Two-sided bounds on the π ionization energies of o-quinone methide

o-Quinone methide, C₇H₆O, is the planar ring C(O)–C(CH₂)–CH–CH–CH–CH, numbered 1 to 6 in that order, with O7 on C1 and C8 on C2. The ring atoms lie on a circle in the yz plane, with z pointing from its centre to C1 and numbers increasing from +z towards +y, and outside bonds are radial (120° angles within substituents). It has C1–C2 = 1.51, C2–C3 = 1.46, C3–C4 = 1.36, C4–C5 = 1.45, C5–C6 = 1.36, C6–C1 = 1.47, C1–O7 = 1.23, C2–C8 = 1.35 and C–H = 1.09 Å. Ĥ is the Coulomb Hamiltonian of 8 π electrons (48 more are frozen) in 8 orbitals: π₁² π₂² π₃² π₄² of Hartree–Fock (RHF) in cc-pVDZ, and the 4 virtual π combinations closest to the STO-3G space. Its rounded integrals define a finite-basis problem, not the continuum one. Energies are in eV, with totals counted from E(RHF) = −343.417 Eh. The Fock levels are π₁ −15.00, π₂ −12.56 (28% on O7), π₃ −10.94, π₄ −8.41, π₅ 3.04 (28% on C8), π₆ 7.43 (29% on C1), π₇ 7.79 (27% on C5) and π₈ 12.40 (19% each on C1 and C2). Percentages are uncertified weights of orbitals on atoms and, below, of vectors in excitations i → a of the RHF determinant (only the largest are listed).

ψ is the lowest of 1764 ¹A′ states (in Cs). Bound the vertical ionization energies I₁ ≤ I₂ ≤ …, counted within each symmetry, to ²A″ states of C₇H₆O⁺ in the same orbitals, with trial spaces of up to n + 1 holes and n particles (1h, 2h1p, …) and sharp floors under higher levels. Bounds are rounded outwards. Widths are taken from the printed bounds; other table entries, intermediate steps and diagnostics use unrounded values.

As exceptions, the intervals for I + ε and comparisons between bounds come from the printed numbers. In the tables, the Ritz value θ₁ is an upper bound, and so is rounded up.

A converged Temple bound fixes ψ's energy at −2.7688. Counted from there, Ritz values θ_j are upper bounds on I_j. Let W be the Gram matrix of their residuals, with W₁₁ = σ₁². Let β_m be level m + 1, rounded down after an untimed diagonalization and proved by a Cholesky factorization, so that I_(m+1) ≥ β_m. If θ_m < β_m, the eigenvalues of the m×m matrix θ_j δ_jk − W_jk/√((β_m − θ_j)(β_m − θ_k)) are lower bounds on I₁ to I_m (Lehmann; Temple for m = 1).

²A″ has 2352 states, beginning with 86% π₄ hole, 77% π₃ hole, 63% π₂ hole and 44% π₄² → π₅, and β₁ = 10.79, β₂ = 11.68 and β₃ = 12.84. The bare π₄ hole has θ = 8.413 + 2.769, and 20% of its variance is from 2h1p terms; its largest part is 6.3% π₁ π₂ π₄ → π₅ π₆. At 4h3p, θ₁ = 8.660, θ₂ = 10.898, W₁₁ = 3.702, W₂₂ = 4.247 and |W₁₂| = 0.2417. Temple gives I₁ ≥ 8.660 − 3.702/(10.79 − 8.660) ≈ 6.92. For m = 2 the diagonal is 8.660 − 3.702/3.020 = 7.43 and 10.898 − 4.247/0.782 = 5.47, and the coupling 0.2417/√(3.020×0.782) = 0.157, so I₁ ≥ 5.45 and I₂ ≥ 7.44.
space | size | ms | θ₁ | σ₁ | I₁ ≥ (m = 1) | I₁ ≥ (m = 2) | I₁ ≥ (m = 3) | I₂ without β₁ | I₃ without β₂
1h | 4 | 15 | 11.19 | 7.24 | – | – | – | ≤ 13.72 | ≤ 15.34
2h1p | 68 | 15 | 10.42 | 6.41 | −98.48 | – | – | ≤ 12.81 | ≤ 13.56
3h2p | 412 | 24 | 8.77 | 2.62 | 5.38 | −2.72 | −2.89 | [6.41, 11.07] | [7.10, 12.09]
4h3p | 1176 | 210 | 8.67 | 1.92 | 6.92 | 5.45 | 7.72 | [8.27, 10.90] | [8.85, 11.78]
5h4p | 1940 | 1000 | 8.580 | 0.453 | 8.486 | 8.513 | 8.531 | [10.64, 10.80] | [11.29, 11.70]
6h5p | 2284 | 2000 | 8.577 | 0.260 | 8.546 | 8.555 | 8.561 | [10.752, 10.795] | [11.633, 11.690]
At 6h5p, m = 3 is 1.9 times as tight as Temple. At 3h2p, m = 3 is 3.4 times looser than Temple.

The best bounds, including those from β, compare with Koopmans' theorem (ε is the Fock level, as rounded) as follows, for the distinct tabulated levels enclosed to within 2 eV:
state | largest part | I | width/I | Koopmans' −ε | I + ε
1 ²A″ | 86% π₄ hole | [8.561, 8.577] | 0.19% | 8.41 | [0.151, 0.167]
2 ²A″ | 77% π₃ hole | [10.79, 10.795] | 0.046% | 10.94 | [−0.150, −0.145]
3 ²A″ | 63% π₂ hole | [11.68, 11.690] | 0.086% | 12.56 | [−0.880, −0.870]